Magnetization steps of spins 1/2 on a closed ladder of 6 rungs with crossed diagonals

All 12 sites have spin s = 1/2. H = Σ J Sᵢ·Sⱼ over 30 bonds:
J = 3 on 1–7, 2–8, 3–9, 4–10, 5–11, 6–12
J = 1 on the path 1–2–…–12, 1–6, 1–8, 1–12, 2–7, 2–9, 3–8, 3–10, 4–9, 4–11, 5–10, 5–12, 6–11, 7–12
Bound the lowest energy E(S) of each total spin. With M the total Sᶻ, which M are provably the ground state's in H − hM?

Bounds on E(S) are rounded outwards (lower ones down, upper ones up). Gaps, steps and percentages come from the printed numbers.

The polarized state has E(6) = 24×0.25 + 6×0.75 = 10.5. A magnon Σ uᵢS⁻ᵢ lowers this by ε if εuᵢ = Σⱼ J sⱼ(uᵢ − uⱼ). Here Σⱼ J sⱼ is 3.5 on every site, which leads to ε(ε − 1)²(ε − 3)²(ε − 4)(ε − 5)⁶ = 0. The largest ε is 5 (6-fold). Magnons are bosons whose hard cores and SᶻSᶻ repulsion (J > 0) only raise the energy, so E(6 − k) ≥ 10.5 − 5k, and ε is the saturation field. A mode with this ε has u = 1 on {1} and −1 on {7}, and 0 elsewhere. Others live on {3,9} and {5,11}. No bond joins these sets, so the bound is attained for k ≤ 3, and M jumps by at least 3 at h = 5.

For S = 3, split H − 3M into solvable pieces and their symmetry images, whose minima add up to a lower bound. S(A) sums the spins on the sites A, and a ⊗ b → c gives the sizes of two spins and of their sum. M′ is a piece's own M:
  S₁·S₇ − M′ is least at 1/2 ⊗ 1/2 → 0: −0.75 − 1×0 = −0.75; likewise S₂·S₈, S₃·S₉, S₄·S₁₀, S₅·S₁₁ and S₆·S₁₂
  0.5 S(1,2,7,8)² − M′ is least at spin 0: 0.5×0 − 1×0 = 0 [6 images]
Bonds in several pieces get their full J: 3×1 = 3 on 1–7 (and bonds equivalent by symmetry). The pieces' fields total 3×1 = 3 on every site. Subtract the squares' s(s+1) terms, 9. The sum is −6×0.75 − 9 = −13.5, so at M = S, E(S) ≥ −13.5 + 3S.

A moment bound minimizes ⟨H⟩ requiring only ⟨O†O⟩ ≥ 0 for spin polynomials O of a given degree (at degree 3, scalars and vectors on connected sites), and that S² acts as S(S+1) in the moments used. From degree 2 it also uses two facts about a sector's lowest state: ⟨[H, Sᵢ·Sⱼ×Sₖ]⟩ = 0, and ⟨[O, [H, O]]⟩ ≥ 0 for O = Σ c Sᵢ·Sⱼ. At S = 3 the sizes are 4 (<0.1 s), 30 (<0.1 s) and 81 (0.2 s) moments. Certified bounds on E(S), with the pieces retuned for each S:
S | multiplets | magnons ≥ | pieces ≥ | degree 1 ≥ | degree 2 ≥ | degree 3 ≥ | trial ≤
5 | 11 | 5.500 | 5.500 | −1.001 | 5.171 | 5.499 | 5.500
4 | 54 | 0.500 | 0.500 | −5.167 | 0.147 | 0.472 | 0.500
3 | 154 | −4.500 | −4.500 | −8.501 | −4.501 | −4.501 | −4.500
2 | 275 | −9.500 | −7.500 | −11.001 | −7.741 | −7.701 | −7.499
1 | 297 | −14.500 | −10.500 | −12.667 | −10.559 | −10.501 | −10.499
0 | 132 | −19.500 | −13.500 | −13.501 | −13.501 | −13.501 | −13.499

Relative to the spectrum's width, about 10.5 + 13.499 = 23.999, the worst gaps to the trial energies are 25% for magnons (at S = 0), mere rounding for pieces, 27% for degree 1 (at S = 5), 1.5% for degree 2 (at S = 4) and 0.84% for degree 3 (at S = 2).

M = S is lowest wherever its trial energy − hS is below the lower bound − hS′ of every other spin S′. That proves these steps below saturation:
  M = 0 between h = 0 and −10.5 + 13.499 = 2.999
  M = 3 between h = −4.5 + 7.5 = 3 and 0.5 + 4.5 = 5
The widest of these, at M = 0, spans 60% of the saturation field. The table leaves M = 1 and 2 undecided.